Barta's bound for the XY model on a 14-site fragment of the simple cubic lattice

For 14 spins 1/2, H = Σ (SᵢˣSⱼˣ + SᵢʸSⱼʸ) over 21 bonds: 1–2, 1–5, 2–6, 3–4, 3–5, 3–8, 4–6, 4–9, 5–6, 5–12, 6–13, 7–8, 7–11, 8–9, 8–12, 9–10, 9–13, 10–14, 11–12, 12–13, 13–14. Bound the lowest energy E with total Sᶻ = 0, and the step from E to the lowest energy with Sᶻ = 1.

Bounds are rounded outwards (lower ones down, upper ones up) unless marked “about”, and the stars' minima are rounded down. Errors and the step's range come from the printed bounds.

Rotating the sublattice {1,3,6,7,9,12,14} by π about z (Marshall) makes every exchange element −1/2, so E ≥ min Hψ/ψ for any ψ > 0 on the 3432 configurations with 7 spins down. If a counts antiparallel bonds, ψ = 1 has Hψ/ψ = −0.5a. As a is at most 21 and averages 21×2×7×7/(14×13) = 147/13, −10.5 ≤ E ≤ −5.653.

Take ψ = tᵃ with t = 1.14. Exchanging an antiparallel bond's spins adds −½t^(the change in a) to the diagonal energy. The worst configuration at each a:
a | configurations | down spins of the worst | Hψ/ψ
21 | 2 | {2,4,5,8,10,11,13} | −½(3t⁻² + 7t⁻⁴ + 4t⁻⁵ + 7t⁻⁶) ≥ −5.860
19 | 6 | {1,4,5,8,10,11,13} | −½(t² + 3t⁻² + 2t⁻³ + 7t⁻⁴ + 2t⁻⁵ + 4t⁻⁶) ≥ −5.982
17 | 40 | {1,3,6,8,10,11,13} | −½(1 + 2t⁻¹ + 14t⁻²) ≥ −6.764
16 | 32 | {1,3,4,7,10,12,13} | −½(t + 2 + 3t⁻¹ + 10t⁻²) ≥ −6.734
15 | 194 | {2,3,6,8,10,11,13} | −½(2t² + 2t + 1 + 10t⁻²) ≥ −6.787
14 | 164 | {2,5,6,8,9,10,11} | −½(3t² + 2t + 1 + 2t⁻¹ + 6t⁻²) ≥ −6.775
13 | 544 | {2,4,5,9,10,11,12} | −½(6t² + 1 + 2t⁻¹ + 4t⁻²) ≥ −6.815
12 | 512 | {2,5,6,7,8,10,12} | −½(t³ + 3t² + 2t + 6) ≥ −6.831
11 | 702 | {1,4,5,9,10,11,12} | −½(8t² + 2t + 1) ≥ −6.839
10 | 616 | {1,2,7,8,9,12,13} | −½(t⁵ + t³ + 6t² + 2) ≥ −6.603
9 | 308 | {2,4,6,7,9,11,13} | −½(t⁶ + t⁴ + 7t²) ≥ −6.491
8 | 232 | {1,3,4,7,8,9,10} | −½(2t⁶ + t⁵ + t³ + 2t² + 2) ≥ −6.199
7 | 50 | {1,2,3,5,7,8,12} | −½(t⁶ + 3t⁴ + t² + 2) ≥ −5.281
6 | 28 | {3,4,7…11} | −½(t⁶ + 2t⁵ + t⁴ + 2t²) ≥ −5.167
5 | 2 | {1,3,5,7,8,11,12} | −½(3t⁶ + t⁴ + t²) ≥ −4.787
So E ≥ −6.839. Raising t worsens the row a = 11, and lowering it a = 15. Numerically, those values of a hold 13% and 17% of the true state's weight.

For comparison, a star of d bonds with Sᶻ = m has its lowest level at −Δ/4 − ½√((d+1)²/4 + (Δ² − 1)m²) if |m| ≤ (d − 1)/2, where Δ = 0 is the zz coupling. Its polarized states, at Δd/4, lie higher. H is the sum of the stars of 2, 3 and 4 bonds around {1,3,6,7,9,12,14}, with the minima −½√(1.5² − 1×0.5²), −4/4 and −½√(2.5² − 1×0.5²), so E ≥ −3×0.708 − 1 − 3×1.225 = −6.799.

The eigenvector certifies −6.15647 ≤ E ≤ −6.15646. Barta's and Rayleigh's bounds, each optimized, with parameters counted after symmetry and errors relative to that upper end:
  tᵃ (1 parameter): −6.805 (11%) and −6.010 (2.4%)
  a factor per bond (13 parameters): −6.672 (8.4%) and −6.084 (1.2%)
  + pairs at distance 2 (28 parameters, 0.2 s): −6.371 (3.5%) and −6.1483 (0.13%)
  + all pairs (42 parameters, 0.4 s): −6.303 (2.4%) and −6.1532 (0.053%)
Rayleigh's best t is about 1.158, and at its unrounded value Barta's bound is about −7.0.

With 6 spins down, such functions give [−6.151, −6.0067]. So by them alone the step lies between −6.151 + 6.1532 = 0.0022 and −6.0067 + 6.303 = 0.2963. That sector's eigenvector certifies [−6.00935, −6.00934], and the two eigenvectors narrow the difference to [0.14711, 0.14713].